One- and two-photon Jaynes–Cummings model with a Stark term and a Kerr term: lowest level of a sector

A doublet (σz = ±1, σ₊ = σ₋† = |↑⟩⟨↓|) couples to an untruncated oscillator a. In units of a's quantum,
H = a†a + σz − 0.25σz a†a + 0.5a†²a² + 0.6(a²σ₊ + a†²σ₋) + (aσ₊ + a†σ₋).
Enclose the lowest energy E among the states that H connects to |1,↓⟩ (one quantum).

Bounds are rounded outwards (lower ones down, upper ones up). Gaps, misses and percentage errors come from the printed numbers.

a²σ₊ annihilates |1,↓⟩, and aσ₊ and a†²σ₋ alternately generate |1,↓⟩, |0,↑⟩, |2,↓⟩, |1,↑⟩, |3,↓⟩, …. In this chain d(n) = ⟨n|H|n⟩ and β(n) = ⟨n−1|H|n⟩², counting sites from 0.
|j+1,↓⟩: d(2j) = (j+1) − 1 + 0.25(j+1) + 0.5j(j+1) = 0.5j² + 1.75j + 0.25, β(2j) = 0.36j(j+1).
|j,↑⟩: d(2j+1) = j + 1 − 0.25j + 0.5j(j−1) = 0.5j² + 0.25j + 1, β(2j+1) = j+1.
Thus d = 0.25, 1, 2.5, 1.75, 5.75, 3.5, 10, 6.25, … and β = 0, 1, 0.72, 2, 2.16, 3, 4.32, 4, ….

For any weight q > 0, a link can lower the energy by at most qψ(n)² + (β/q)ψ(n−1)², by a completed square. So H ≥ diag R, with R(n) = d(n) − q(n) − β(n+1)/q(n+1) and q(0) = 0. The weights q(2j) = 1.2(j+1) and q(2j+1) = j+1 give, for n ≥ 1,
R(2j) = 0.5j² + 1.75j + 0.25 − 1.2(j+1) − 1 = 0.5j² + 0.55j − 1.95,
R(2j+1) = 0.5j² + 0.25j + 1 − (j+1) − 0.3(j+1) = 0.5j² − 1.05j − 0.3.
So R = −0.75, −0.3, −0.9, −0.85, 1.15, … and E ≥ R(2) = −0.9.

Now keep sites 0 to 6 exact. For the tail, q(2j) = 1.6(j+1) and q(2j+1) = 0.8(j+1) give, for n ≥ 1,
R(2j) = 0.5j² + 1.75j + 0.25 − 1.6(j+1) − 1.25 = 0.5j² + 0.15j − 2.6,
R(2j+1) = 0.5j² + 0.25j + 1 − 0.8(j+1) − 0.225(j+1) = 0.5j² − 0.775j − 0.025.
Beyond site 6, R(n) ≥ R(7) = 2.15 ≥ x = −0.573, so there the pivots of H − x, eliminated inwards by p(n) = d(n) − x − β(n+1)/p(n+1), are at least q(n). From q(7) = 3.2, rounding down:
p(6): 10.573 − 4/3.2 → 9.323
p(5): 4.073 − 4.32/9.323 → 3.609
p(4): 6.323 − 3/3.609 → 5.491
p(3): 2.323 − 2.16/5.491 → 1.929
p(2): 3.073 − 2/1.929 → 2.036
p(1): 1.573 − 0.72/2.036 → 1.219
p(0): 0.823 − 1/1.219 → 0.002
All are positive, so E ≥ −0.573. The state ψ = (50, −41, 17, −13, 3, −2) has Σψ² = 4652 and Σdψ² = 625 + 1681 + 722.5 + 295.75 + 51.75 + 14 = 3390, and the links subtract 2(2050√1 + 697√0.72 + 221√2 + 39√2.16 + 6√3) ≥ 6043.3, so ⟨H⟩ ≤ (3390 − 6043.3)/4652 ≤ −0.57.

The coupling lowers the level by S = d(0) − E ≈ 0.821. Each row is a separate certificate, whose pivots keep more digits than the worked ones.
last site kept | lower (pivots) | upper (chain cut there) | gap/S | time
1 | −1.95 (tail) | −0.44 | 1.8 | 3 ms
2 | −0.587 | −0.526 | 0.074 | 3 ms
3 | −0.574 | −0.560 | 0.017 | 3 ms
5 | −0.57154 | −0.57117 | 4.5e-4 | 3 ms
6 | −0.571404 | −0.571373 | 3.8e-5 | 3 ms
8 | −0.571387957 | −0.571387863 | 1.1e-7 | 3 ms
(tail): set by the least R further out.

The bound −0.9 misses by 40% of S, of which 92.9% is ⟨R⟩ − R(2) and 7.1% the dropped squares. Uncertified, ⟨a†a⟩ ≈ 0.706 and ⟨σz⟩ ≈ −0.206.

Second-order perturbation theory about site 0 gives 0.25 − 1/0.75 ≈ −1.083, which is too low by 62% of S. Fourth order adds (1/0.75²)(1/0.75 − 0.72/2.25) ≈ 1.801, and the sum, 0.718, is too high by 157% of S.

With the couplings scaled by λ, new round weights, and the miss and S taken from each row's upper bound:
λ | bound from the least R | E | its miss/S
0.25 | 0.1500 | [0.1725, 0.1726] | 29%
0.5 | −0.0625 | [−0.0172, −0.0171] | 17%
1.5 | −2.000 | [−1.336, −1.335] | 42%
2 | −3.70 | [−2.36, −2.35] | 52%
3 | −7.00 | [−5.06, −5.05] | 37%